The Lipkin–Meshkov–Glick model with 50 fermions: bounds from sums of squares

50 fermions occupy two 50-fold levels a distance 60 apart, in the multiplet of largest quasi-spin. They have the pair-scattering term −(S₊² + S₋²)/2 and a one-body mixing −12 S_x. On the 51 states of S = 25, with [S_x, S_y] = iS_z,
H = −S_x² + S_y² − 12 S_x + 60 S_z.
Bound the lowest eigenvalue E.

Bounds are rounded outwards (lower ones down, upper ones up). Gaps and percentages come from the printed numbers, unless stated otherwise.

A coherent state along the unit vector n has ⟨S_x²⟩ = 612.5 n_x² + 12.5, so ⟨H⟩ = −612.5 n_x² + 612.5 n_y² − 300 n_x + 1500 n_z. At n = (0.54, 0, −√0.7084), E ≤ −1603.10. At the unrounded minimum the curvatures of ⟨H⟩/S are 36.503 and 120.25, so harmonic fluctuations would lower its −1603.103 by (√120.25 − √36.503)²/4, to −1609.165 (uncertified). With m the projection on the unrounded best n, the states m = 24 and 23 lie 78.4 and 156 above m = 25, and |⟨25|H|23⟩| ≈ 29.9. Mixing m ≥ 23 gives E ≤ −1608.652, m ≥ 21 gives E ≤ −1609.290, m ≥ 17 gives E ≤ −1609.396 and m ≥ 9 gives E ≤ −1609.399.

Berezin–Lieb. H is an integral over coherent-state projectors, which resolve the identity, of a function found by S_x → 26 n_x and S_x² → 26·26.5 n_x² − 13. So E is at least that function's minimum on the sphere. The function is −689 n_x² + 689 n_y² − 312 n_x + 1560 n_z. Adding 957.71 (n² − 1) and completing squares, E ≥ −957.71 − 156²/268.71 − 780²/957.71 ≥ −1683.55.

Real squares. Adding 1.42 times the Casimir S_x² + S_y² + S_z² = 650 gives H + 923 = 0.42 S_x² + 2.42 S_y² + 1.42 S_z² − 12 S_x + 60 S_z. Completing each square, E ≥ −923 − 6²/0.42 − 30²/1.42 ≥ −1642.52. Equality would need the sharp values S_x ≈ 14.3, S_y = 0 and S_z ≈ −21.1, against ΔS_x ΔS_y ≥ |⟨S_z⟩|/2 ≈ 10.55.

Complex squares are positive too, and bring in the commutators:
A = 0.404 S_x − 0.643 iS_y − 5.304, A†A = 0.163216 S_x² + 0.413449 S_y² − 4.285632 S_x + 0.259772 S_z + 28.132416,
B = 1.404 S_z − 1.392 iS_y + 29.6785, B†B = 1.937664 S_y² + 1.971216 S_z² − 1.954368 S_x + 83.337228 S_z + 880.81336225.
With 1.404 times the Casimir,
H + 912.6 = 0.404 S_x² + 2.404 S_y² + 1.404 S_z² − 12 S_x + 60 S_z = A†A/0.404 + B†B/1.404 + r S_y² − 5.304²/0.404 − 29.6785²/1.404,
where r = 2.404 − 0.643²/0.404 − 1.392²/1.404 ≈ 0.00051 > 0. So E ≥ −912.6 − 5.304²/0.404 − 29.6785²/1.404 ≥ −1609.60.

Diagonalization gives E ≤ −1609.39976, which is about 6.30 below the best coherent state's −1603.103. Gaps are shares of that 6.30. The ground state's unrounded moments give ⟨A†A/0.404⟩ ≈ 0.096, ⟨B†B/1.404⟩ ≈ 0.095 and ⟨r S_y²⟩ ≈ 0.0035. The harmonic estimate is too high by 3.7%. The best sums of squares of polynomials of degree d in the spin give these bounds, beside the (uncertified) moments of their dual solutions. Each row has its own certificate, which isn't printed, so d = 1 can beat the rounded squares above.
d | operators | E ≥ | gap | ⟨S_x²⟩ | ⟨S_y²⟩ | ⟨S_z²⟩ | ⟨S_x⟩ | ⟨S_z⟩ | time
1 | 4 | −1609.59104 | 3.0% | 189.69 | 6.63 | 453.68 | 13.15 | −21.15 | 20 ms
2 | 9 | −1609.39977 | 0.00016% | 190.01 | 6.78 | 453.21 | 13.16 | −21.14 | 50 ms
exact | – | −1609.39977 | – | 190.01 | 6.78 | 453.21 | 13.16 | −21.14 | –

For other spins, with the linear terms multiplied by S/25, the energy, that scale and each method's gap are below. The row S = 25 uses the figures above, and the others unrounded ones.
S | E ≤ | scale | Berezin–Lieb | real squares | d = 1 | d = 2
6 | −93.29 | 1.58 | 1182% | 488% | 17% | ≤0.01%
25/2 | −403.09 | 3.21 | 1171% | 510% | 6.7% | ≤0.01%
25 | −1609.39 | 6.30 | 1177% | 526% | 3.0% | 0.00016%
50 | −6432.20 | 12.5 | 1183% | 535% | 1.4% | ≤0.01%
100 | −25718.66 | 24.8 | 1188% | 540% | 0.71% | ≤0.01%